A one-dimensional cluster A₃BC with contact forces

The real line holds three bosons A of mass 1, one particle B of mass 2 and a fixed centre C. H = Σpᵢ²/2mᵢ + Σgᵢⱼδ(xᵢ − xⱼ) over ten pairs (ħ = 1), where g(AA) = −3, g(AB) = −2, g(AC) = −4 and g(BC) = 0. Is A₃BC stable, and where is the bottom E of its spectrum?

Decimal bounds, including those on the margin of stability, are rounded outwards (lower ones down, upper ones up). Percentages come from the printed bounds.

A pair of reduced mass μ has the cusp exp(−κ|x|), with κ = −μg: κ(AA) = 3 × 1/2 = 3/2, κ(AB) = 2 × 2/3 = 4/3, κ(AC) = 4 × 1 = 4 and κ(BC) = 0 × 2 = 0. So A₂ is bound at −½ × 3/2 × 3 = −9/4, AB is bound at −½ × 4/3 × 2 = −4/3 and AC is bound at −½ × 4 × 4 = −8.

Share each particle's kinetic energy equally among its attractive pairs (four for A, three for B), which then have reduced masses μ(AA) = 2, μ(AB) = 12/5 and μ(AC) = 4. That gives E ≥ −Σμg²/2 = −687/5 = −137.4000.

Barta: E is at least the least Hψ/ψ of any positive ψ. The product ψ of the ten cusps cancels every δ, and decays in each gap at the rate a = Σκ of the pairs spanning it. With vᵢ = −∂ᵢ ln ψ/mᵢ, the ten orderings up to reflection have
ordering | a | v | Hψ/ψ = −Σ½mv² | probability, rounded to sum to 1
AAABC | 25/3, 41/3, 16, 12 | −25/3, −16/3, −7/3, 2, 0 | −167/3 | 0.0353
AAACB | 25/3, 41/3, 16, 4 | −25/3, −16/3, −7/3, 0, 2 | −167/3 | 0.1060
AABAC | 25/3, 41/3, 37/3, 12 | −25/3, −16/3, 2/3, 1/3, 0 | −445/9 | 0.0458
AABCA | 25/3, 41/3, 37/3, 25/3 | −25/3, −16/3, 2/3, 0, 25/3 | −757/9 | 0.0660
AACAB | 25/3, 41/3, 29/3, 4 | −25/3, −16/3, 0, 17/3, 2 | −69 | 0.1754
AACBA | 25/3, 41/3, 29/3, 25/3 | −25/3, −16/3, 0, 2/3, 25/3 | −757/9 | 0.0842
ABAAC | 25/3, 29/3, 37/3, 12 | −25/3, −2/3, −8/3, 1/3, 0 | −349/9 | 0.0648
ABACA | 25/3, 29/3, 37/3, 25/3 | −25/3, −2/3, −8/3, 0, 25/3 | −661/9 | 0.0933
ACAAB | 25/3, 37/3, 29/3, 4 | −25/3, 0, 8/3, 17/3, 2 | −175/3 | 0.1943
BAAAC | 4, 29/3, 37/3, 12 | −2, −17/3, −8/3, 1/3, 0 | −71/3 | 0.1349
The least value, in AABCA and AACBA, proves E ≥ −757/9 ≥ −84.1112. The probabilities go as 1/Πa, and averaging with their unrounded values gives E ≤ −58.7551.

The v need not be a gradient. Squaring ∂ᵢ + mᵢvᵢ proves E ≥ −max Σ½mv² whenever the separation speeds of two neighbours, before and after their exchange, add up to at least −2g: 6 for AA, 4 for AB, 8 for AC and 0 for BC. The centre C keeps v = 0. The optimum rounds to this, with v reversed and negated in mirror images.
ordering | v | Σ½mv²
AAABC | −8.77, −5.77, −2.77, 2.13, 0 | 63.47625
AAACB | −8.77, −5.77, −2.77, 0, 2.13 | 63.47625
AABAC | −9.2, −6.2, −0.8, −1.7, 0 | 63.625
AABCA | −7.9, −4.9, 0.71, 0, 6.3 | 63.5591
AACAB | −7.7, −4.7, 0, 5.23, 3.03 | 63.54735
AACBA | −7.57, −4.57, 0, 0.71, 6.91 | 63.47305
ABAAC | −9.34, −3.03, −4.43, −1.43, 0 | 63.6336
ABACA | −8.08, −1.82, −3.43, 0, 6.57 | 63.4205
ACAAB | −6.62, 0, 3.3, 6.3, 4.04 | 63.5238
BAAAC | −5.07, −7.38, −4.38, −1.38, 0 | 63.4815
In AACAB, for instance, AA has 2 × 3 = 6, AC has 4.7 + 3.3 = 8 with ACAAB, CA has 5.23 + 2.77 = 8 with AAACB and AB has −2.2 + 6.2 = 4 with AACBA. Hence E ≥ −63.6336.

For an upper bound, let the rate in a gap depend freely on the two groups that it separates: a = 7.7 for A–A₂BC, 5.9 for B–A₃C, 15.8 for C–A₃B, 13.2 for A₂–ABC, 11.3 for AB–A₂C, 14.6 for AC–A₂B and 16.4 for BC–A₃.
ordering | probability, rounded to sum to 1 | v | Σ½mv² | contacts Σga
AAABC | 0.0431 | −7.7, −5.5, −3.2, 0.3, 0 | 49.98 | −23.1 − 39.6 − 32.8 = −95.5
AAACB | 0.1154 | −7.7, −5.5, −3.2, 0, 2.95 | 58.59 | −23.1 − 39.6 − 65.6 = −128.3
AABAC | 0.0484 | −7.7, −5.5, −0.7, −1.2, 0 | 45.98 | −23.1 − 26.4 − 29.2 − 63.2 = −141.9
AABCA | 0.0993 | −7.7, −5.5, −0.7, 0, 7.7 | 74.91 | −23.1 − 26.4 − 30.8 = −80.3
AACAB | 0.1675 | −7.7, −5.5, 0, 5.4, 2.95 | 68.05 | −23.1 − 52.8 − 45.2 − 11.8 = −132.9
AACBA | 0.1284 | −7.7, −5.5, 0, 1.8, 7.7 | 77.66 | −23.1 − 52.8 − 15.4 = −91.3
ABAAC | 0.0566 | −7.7, −1.8, −3.3, −1.2, 0 | 39.05 | −15.4 − 22.6 − 43.8 − 63.2 = −145
ABACA | 0.1160 | −7.7, −1.8, −3.3, 0, 7.7 | 67.98 | −15.4 − 22.6 − 58.4 − 30.8 = −127.2
ACAAB | 0.1515 | −7.7, 0, 3.3, 5.4, 2.95 | 58.37 | −30.8 − 58.4 − 33.9 − 11.8 = −134.9
BAAAC | 0.0738 | −2.95, −5.4, −3.3, −1.2, 0 | 29.45 | −11.8 − 33.9 − 43.8 − 63.2 = −152.7
The unrounded entries give E ≤ −61.3532, and sums of 3, 8 and 24 such functions, with identical particles told apart and then symmetrized, give −61.8202, −62.1073 and −62.2762 (4.0 s).

Against E ≤ −62.2762, relative gaps are 121% for shared kinetic energy, 35% for Barta and 2.0% for the unrounded v, whose bound is −63.5101 (30 ms). Uncertified, the optimum's multipliers (and the trial state) give probability 0.185 (0.178) to AACAB, 0.130 (0.146) to ACAAB and 0.162 (0.141) to AACBA, the trial state's three likeliest orderings, while ⟨δ⟩ is 3.92 (3.82) for AA, 3.57 (3.41) for AB, 5.86 (5.79) for AC and 3.72 (4.03) for BC.

The same bound on the fragments gives thresholds of at least −49.3852 for B + A₃C, at least −31.2806 for A + A₂BC, at least −25.0350 for AB + A₂C, at least −17.9399 for C + A₃B, at least −14.5652 for AC + A₂B, at least −13.0688 for A₂ + ABC and −9 for BC + A₃. So A₃BC is stable, by at least 12.8910, or about 21% of |E|.